Proving Temple's hypothesis for ¹A₁, ³B₂ and ¹B₂ in Be₂Li⁹⁺ (equilateral triangle, R = 1.25 bohr)

Two electrons move in the continuum around fixed nuclei: Be(1), Be(2) and Li form an equilateral triangle of side R, where R = 1.25. In atomic units Ĥ = h₁ + h₂ + 1/r₁₂, with h = −∇²/2 − 4/r_Be(1) − 4/r_Be(2) − 3/r_Li. Energies omit the nuclear repulsion, 2·12/1.25 + 16/1.25 = 32. The point group is C2v, with Be(1) at (0, 0.63, −0.30), Be(2) at (0, −0.63, −0.30) and Li at (0, 0, 0.79). In each of the sectors ¹A₁ (totally symmetric), ³B₂ (transforming like y) and ¹B₂, the levels are E₀ ≤ E₁ ≤ …, with each multiplet counted once. How much repulsion must a bound on E₁ keep for Temple's inequality to bound E₀?

Bounds are rounded outwards (lower ones and ρ down, upper ones up). Gaps and widths come from the printed numbers, and the gaps are rounded up.

For a normalized ψ of K symmetrized correlated Gaussians, λ = ⟨Ĥ⟩ is an upper bound and r = (Ĥ − λ)ψ is the residual. If λ < ρ ≤ E₁, then (Ĥ − E₀)(Ĥ − ρ) ≥ 0, which gives Temple's E₀ ≥ λ − ‖r‖²/(ρ − λ). Even with half its kinetic energy, h is certified to stay above −26. So with T the electrons' kinetic energy and any s > 0, Ĥ + c ≥ (T + s)/2 for c = 52 + s/2. Dividing the product by Ĥ + c discounts the residual's short wavelengths, and gives the weighted bound E₀ ≥ λ − μ(ρ + c)/(ρ − λ) for a certified μ ≥ 2⟨r|(T + s)⁻¹|r⟩. Both norms are rounded up far enough to cover the rounding of λ.

The states of h below −2.87 are counted by the eigenvalues above 1 of its Birman–Schwinger kernel. Expanding that in 1950 Sturmians, with a bound on the rest, shows that eigenvalue number 29 is at most 0.977, so there are only 28: 12×a₁ + 7×b₂ + 6×b₁ + 3×a₂. Gaussian orbitals |i⟩ approximate those, and 3×a₁ + 3×b₂ + b₁ + a₂ more, marked °, allow for correlation. Bounds on their residuals prove h ≥ Σ eᵢ|i⟩⟨i| − 2.87(1 − P), where P projects on all 36. These are the main ones used below, with their radius about the centre of charge, their mean inverse distance from each kind of centre (which shows where they sit) and their e:

orbital | √⟨r²⟩ | ⟨1/r_Be(1)⟩ | ⟨1/r_Li⟩ | e
1a₁ | 0.736 | 2.26 | 0.92 | −14.162
1b₂ | 0.795 | 2.51 | 0.81 | −13.262
2a₁ | 0.871 | 0.99 | 2.96 | −10.843
3a₁ | 0.99 | 1.37 | 0.83 | −7.106
4a₁ | 1.1 | 1.03 | 1.16 | −6.655
2b₂ | 1.2 | 0.97 | 1.11 | −6.528
5a₁ | 1.4 | 0.91 | 0.90 | −5.943
3b₂ | 1.6 | 0.93 | 0.57 | −5.373
6a₁ | 1.7 | 0.65 | 0.97 | −4.933
10b₂° | 1.7 | 1.70 | 0.66 | −1.027

Without repulsion a configuration has its bare energy, the sum of its e. A state with an electron outside P is only known to lie above −14.162 − 2.87 = −17.032, a ceiling on every bound from these orbitals. Bazley's projection restores part of the repulsion: by Cauchy–Schwarz, 1/r₁₂ is at least the operator that is (Q r₁₂ Q)⁻¹ on a set Q of configurations and 0 elsewhere, so that replacement lowers every level. A bound is set either by an eigenvalue of the matrix inside Q or by something left outside. Q starts from the lowest two configurations. Each later step adds the lowest one outside if that holds the bound down, and otherwise the one that gains most at that step. The first few give a certificate: with their bare energies D on a diagonal and a rounded matrix M ≥ Q r₁₂ Q, completing squares in D + M⁻¹ − x leaves as many negative ones as there are eigenvalues below x. That is done with the exact M⁻¹ and shown rounded, without terms under 0.0005, and rounding M and x can leave it a little below the table's row for the same configurations. The conclusions use each table's last row, and not these short certificates. Each table also shows how far below λ the two bounds on E₀ fall with that ρ, rounded up.

¹A₁ has 15·16/2 (a₁⊗a₁) + 10·11/2 (b₂⊗b₂) + 7·8/2 (b₁⊗b₁) + 4·5/2 (a₂⊗a₂) = 213 configurations. With K = 256 (64 s), λ = −26.986113, ‖r‖² = 1.16, s = 10, c = 57 and μ = 1.10×10⁻⁵.

added to Q | its bare energy | ρ set by | ρ | ρ − λ | Temple gap | weighted gap
nothing |  | (1b₂)² | −26.524 | 0.462113 | 2.52 | 0.000726
(1a₁)² | −14.162 − 14.162 = −28.324 | (1b₂)² | −26.524 | 0.462113 | 2.52 | 0.000726
(1b₂)² | −13.262 − 13.262 = −26.524 | Q's matrix | −25.131 | 1.855113 | 0.626 | 0.000189
1a₁ 3a₁ | −14.162 − 7.106 = −21.268 | Q's matrix | −25.097 | 1.889113 | 0.615 | 0.000186
1b₂ 3b₂ | −13.262 − 5.373 = −18.635 | Q's matrix | −25.079 | 1.907113 | 0.609 | 0.000185
1b₂ 10b₂° | −13.262 − 1.027 = −14.289 | Q's matrix | −25.068 | 1.918113 | 0.605 | 0.000184
1a₁ 5a₁ | −14.162 − 5.943 = −20.105 | Q's matrix | −25.056 | 1.930113 | 0.602 | 0.000183
all 213 |  | Q's matrix | −24.907 | 2.079113 | 0.558 | 0.000170

Dropping the repulsion already gives ρ > λ. For the first three, with x = −25.1:

rows of M | rows of M⁻¹, to four decimals | diagonal of D + M⁻¹ − x
0.889  −0.346  0.108 | 1.3172  0.4834  −0.0349 | −1.9068
−0.346  0.927  −0.219 | 0.4834  1.3125  0.2258 | −0.1115
0.108  −0.219  1.042 | −0.0349  0.2258  1.0108 | 4.8428

The quadratic form is about 4.843(v₃ − 0.007v₁ + 0.047v₂)² − 1.907(v₁ − 0.254v₂)² + 0.0014v₂². Outside Q nothing is below 1a₁ 2a₁ at −25.005, so E₁ ≥ −25.1, against the table's −25.097.

³B₂ has 15·10 (a₁⊗b₂) + 7·4 (b₁⊗a₂) = 178 configurations. With K = 256 (82 s), λ = −26.5405640, ‖r‖² = 1.09, s = 10, c = 57 and μ = 4.43×10⁻⁶.

added to Q | its bare energy | ρ set by | ρ | ρ − λ | Temple gap | weighted gap
nothing |  | 1b₂ 2a₁ | −24.105 | 2.4355640 | 0.448 | 0.0000599
1a₁ 1b₂ | −14.162 − 13.262 = −27.424 | 1b₂ 2a₁ | −24.105 | 2.4355640 | 0.448 | 0.0000599
1b₂ 2a₁ | −13.262 − 10.843 = −24.105 | Q's matrix | −23.322 | 3.2185640 | 0.339 | 0.0000464
1b₂ 6a₁ | −13.262 − 4.933 = −18.195 | Q's matrix | −23.315 | 3.2255640 | 0.338 | 0.0000463
2a₁ 3b₂ | −10.843 − 5.373 = −16.216 | Q's matrix | −23.309 | 3.2315640 | 0.338 | 0.0000462
1b₂ 4a₁ | −13.262 − 6.655 = −19.917 | Q's matrix | −23.303 | 3.2375640 | 0.337 | 0.0000462
2a₁ 2b₂ | −10.843 − 6.528 = −17.371 | Q's matrix | −23.298 | 3.2425640 | 0.337 | 0.0000461
all 178 |  | Q's matrix | −23.270 | 3.2705640 | 0.334 | 0.0000457

Dropping the repulsion already gives ρ > λ. For the first three, with x = −23.316:

rows of M | rows of M⁻¹, to four decimals | diagonal of D + M⁻¹ − x
1.259  −0.029  0.039 | 0.7951  0.0162  −0.0152 | −3.3129
−0.029  1.278  −0.154 | 0.0162  0.7906  0.0644 | 0.0016
0.039  −0.154  1.882 | −0.0152  0.0644  0.5369 | 5.6579

The quadratic form is about 5.658(v₃ − 0.003v₁ + 0.011v₂)² − 3.313(v₁ − 0.005v₂)² + 0.0009v₂². Outside Q nothing is below 1a₁ 2b₂ at −20.690, so E₁ ≥ −23.316, against the table's −23.315.

¹B₂ has 15·10 (a₁⊗b₂) + 7·4 (b₁⊗a₂) = 178 configurations. With K = 256 (83 s), λ = −25.147980, ‖r‖² = 1.18, s = 10, c = 57 and μ = 9.38×10⁻⁶.

added to Q | its bare energy | ρ set by | ρ | ρ − λ | Temple gap | weighted gap
nothing |  | 1b₂ 2a₁ | −24.105 | 1.042980 | 1.14 | 0.000296
1a₁ 1b₂ | −14.162 − 13.262 = −27.424 | 1b₂ 2a₁ | −24.105 | 1.042980 | 1.14 | 0.000296
1b₂ 2a₁ | −13.262 − 10.843 = −24.105 | Q's matrix | −23.252 | 1.895980 | 0.623 | 0.000167
1a₁ 2b₂ | −14.162 − 6.528 = −20.690 | Q's matrix | −23.238 | 1.909980 | 0.618 | 0.000166
1b₂ 3a₁ | −13.262 − 7.106 = −20.368 | Q's matrix | −23.228 | 1.919980 | 0.615 | 0.000165
1b₂ 4a₁ | −13.262 − 6.655 = −19.917 | Q's matrix | −23.219 | 1.928980 | 0.612 | 0.000165
1b₂ 6a₁ | −13.262 − 4.933 = −18.195 | Q's matrix | −23.212 | 1.935980 | 0.610 | 0.000164
all 178 |  | Q's matrix | −23.149 | 1.998980 | 0.591 | 0.000159

Dropping the repulsion already gives ρ > λ. For the first three, with x = −23.24:

rows of M | rows of M⁻¹, to four decimals | diagonal of D + M⁻¹ − x
0.567  −0.140  −0.044 | 1.8243  0.2185  0.0868 | −2.3597
−0.140  1.233  −0.161 | 0.2185  0.8502  0.1101 | −0.0148
−0.044  −0.161  1.330 | 0.0868  0.1101  0.7681 | 3.3181

The quadratic form is about 3.318(v₃ + 0.026v₁ + 0.033v₂)² − 2.362(v₁ − 0.091v₂)² + 0.0012v₂². Outside Q nothing is below 1b₂ 3a₁ at −20.368, so E₁ ≥ −23.24, against the table's −23.238.

Below, E₀ is enclosed by λ and the smallest gap. Separate Ritz calculations bound E₁ from above. The width of E₀'s enclosure is given relative to the ionization energy (the ion's ground energy, from a separate trial function, less this level's upper bound: −14.149 + 26.986 = 12.837 for ¹A₁, −14.149 + 26.540 = 12.391 for ³B₂, −14.149 + 25.147 = 10.998 for ¹B₂).

sector | leading configurations of E₀ → E₁ (uncertified) | E₀ | width | E₁ | E₁ − E₀
¹A₁ | (1a₁)² (89%) → (1b₂)² (77%) | [−26.986283, −26.986113] | 0.0013% | [−24.907, −24.718] | [2.079, 2.269]
³B₂ | 1a₁ 1b₂ (over 99%) → 1b₂ 2a₁ (over 99%) | [−26.5406097, −26.5405640] | 0.00037% | [−23.27, −23.223] | [3.270, 3.318]
¹B₂ | 1a₁ 1b₂ (96%) → 1b₂ 2a₁ (96%) | [−25.148139, −25.147980] | 0.0014% | [−23.149, −23.055] | [1.998, 2.094]

The second Ritz value of ψ's Gaussians, −23.220 in ³B₂, is above E₁ and would be a false ρ. The lowest triplet is ³B₂, as the same methods give ³A₁ ≥ −24.146, ³B₁ ≥ −20.845 and ³A₂ ≥ −19.950.